Quenched free energy of a disordered monomer–dimer gas on a ladder

Dimers cover bonds of an infinite two-leg ladder without sharing sites. A step adds a rung, with weight u for a dimer on it, and x for each dimer from it to the next rung. Steps are independently of type A with u = 6, B with u = 2 or C with u = 4, with probabilities 1/2, 1/4 and 1/4, and x = 3 throughout. Bound γ = lim ⟨ln Z⟩/N = −βf per step.

Bounds are rounded outwards (lower ones down, upper ones up), as are the least and greatest ratios below. Gaps come from the printed numbers.

The state is the number of dimers that reach forward, 0, 1 or 2. From the old state (row) to the new (column), the transfer matrices are A = [7 6 9; 1 3 0; 1 0 0], B = [3 6 9; 1 3 0; 1 0 0] and C = [5 6 9; 1 3 0; 1 0 0].

By Jensen, averaging Z itself bounds γ from above: (1/2)A + (1/4)B + (1/4)C = [11 12 18; 2 6 0; 2 0 0]/2 has the characteristic polynomial 2λ³ − 17λ² + 3λ + 54 and top eigenvalue 7.8740, so γ ≤ 2.0636. Multiplying each type's matrix by some c > 0 only adds ⟨ln c⟩ to γ, but can improve this annealed bound (Morita). Annealing shifts the types' frequencies to 0.568, 0.193 and 0.239, and c = (9, 13, 11) counters that. It gives [110 126 189; 21 63 0; 21 0 0]/2, with eigenvalue 80.7285, and subtracting (1/2) ln 9 + (1/4) ln 13 + (1/4) ln 11 leaves γ ≤ 2.0518. Such weights on runs of 2 and 3 steps give 2.0515968 and 2.0515960. From below, ln Z is convex in the entries' logarithms, so each entry may be replaced by its geometric mean: [5.2068 6 9; 1 3 0; 1 0 0] has eigenvalue 7.6665, and γ ≥ 2.0368.

End the product of matrices with the column e = (4, 1, 1), which doesn't change γ. A step M after the k steps W multiplies Z by a weighted mean of the ratios of WMe's components to We's, whatever came earlier. So the mean logarithms of the least and greatest ratio bound γ.
k = 0: Ae = (43, 7, 4): 4 to 43/4; Be = (27, 7, 4): 4 to 7; Ce = (35, 7, 4): 4 to 35/4. So ln 4 ≤ γ ≤ (1/2) ln(43/4) + (1/4) ln 7 + (1/4) ln(35/4), or 1.386 ≤ γ ≤ 2.217.
k = 1: AAe = (379, 64, 43): 379/43 to 43/4; ABe = (267, 48, 27): 267/43 to 48/7; ACe = (323, 56, 35): 323/43 to 35/4; BAe = (207, 64, 43): 23/3 to 43/4; BBe = (159, 48, 27): 53/9 to 48/7; BCe = (183, 56, 35): 61/9 to 35/4; CAe = (293, 64, 43): 293/35 to 43/4; CBe = (213, 48, 27): 213/35 to 48/7; CCe = (253, 56, 35): 253/35 to 35/4. So 2.011 ≤ γ ≤ 2.212.
k = 2: AAAe = (3424, 571, 379): 379/43 to 9.035; AABe = (2400, 411, 267): 267/43 to 411/64; AACe = (2912, 491, 323): 323/43 to 7.684; ABAe = (2220, 399, 207): 23/3 to 740/89; ABBe = (1644, 303, 159): 53/9 to 101/16; ABCe = (1932, 351, 183): 61/9 to 117/16; ACAe = (2822, 485, 293): 293/35 to 166/19; ACBe = (2022, 357, 213): 213/35 to 51/8; ACCe = (2422, 421, 253): 253/35 to 421/56; BAAe = (1908, 571, 379): 379/43 to 212/23; BABe = (1332, 411, 267): 267/43 to 148/23; BACe = (1620, 491, 323): 323/43 to 180/23; BBAe = (1392, 399, 207): 23/3 to 464/53; BBBe = (1008, 303, 159): 53/9 to 336/53; BBCe = (1200, 351, 183): 61/9 to 400/53; BCAe = (1650, 485, 293): 293/35 to 550/61; BCBe = (1170, 357, 213): 213/35 to 390/61; BCCe = (1410, 421, 253): 253/35 to 470/61; CAAe = (2666, 571, 379): 379/43 to 9.099; CABe = (1866, 411, 267): 267/43 to 411/64; CACe = (2266, 491, 323): 323/43 to 7.734; CBAe = (1806, 399, 207): 23/3 to 602/71; CBBe = (1326, 303, 159): 53/9 to 101/16; CBCe = (1566, 351, 183): 61/9 to 522/71; CCAe = (2236, 485, 293): 293/35 to 8.838; CCBe = (1596, 357, 213): 213/35 to 51/8; CCCe = (1916, 421, 253): 253/35 to 7.574. The unrounded ratios give 2.011 ≤ γ ≤ 2.062.

Gaps are relative to the plain annealed bound's excess over the last row's midpoint, 0.0120.
k | sequences | γ ≥ | γ ≤ | gap | time
2 | 27 | 2.011 | 2.062 | 425% | <0.01 s
3 | 81 | 2.049 | 2.060 | 92% | <0.01 s
4 | 243 | 2.0495 | 2.0524 | 24% | <0.01 s
5 | 729 | 2.05145 | 2.05207 | 5.2% | <0.01 s
6 | 2,187 | 2.05148 | 2.05166 | 1.5% | 0.02 s
7 | 6,561 | 2.051585 | 2.051624 | 0.33% | 0.04 s
8 | 19,683 | 2.051588 | 2.051600 | 0.10% | 0.1 s
10 | 177,147 | 2.05159526 | 2.05159604 | 0.0065% | 1 s

The periodic chain ABCA = [2841 3006 2727; 513 567 486; 273 288 270] grows at 2.0506 per step, below γ. Long pure stretches, with eigenvalues 9, 6.2702 and 7.5229, give 2.0621, above γ.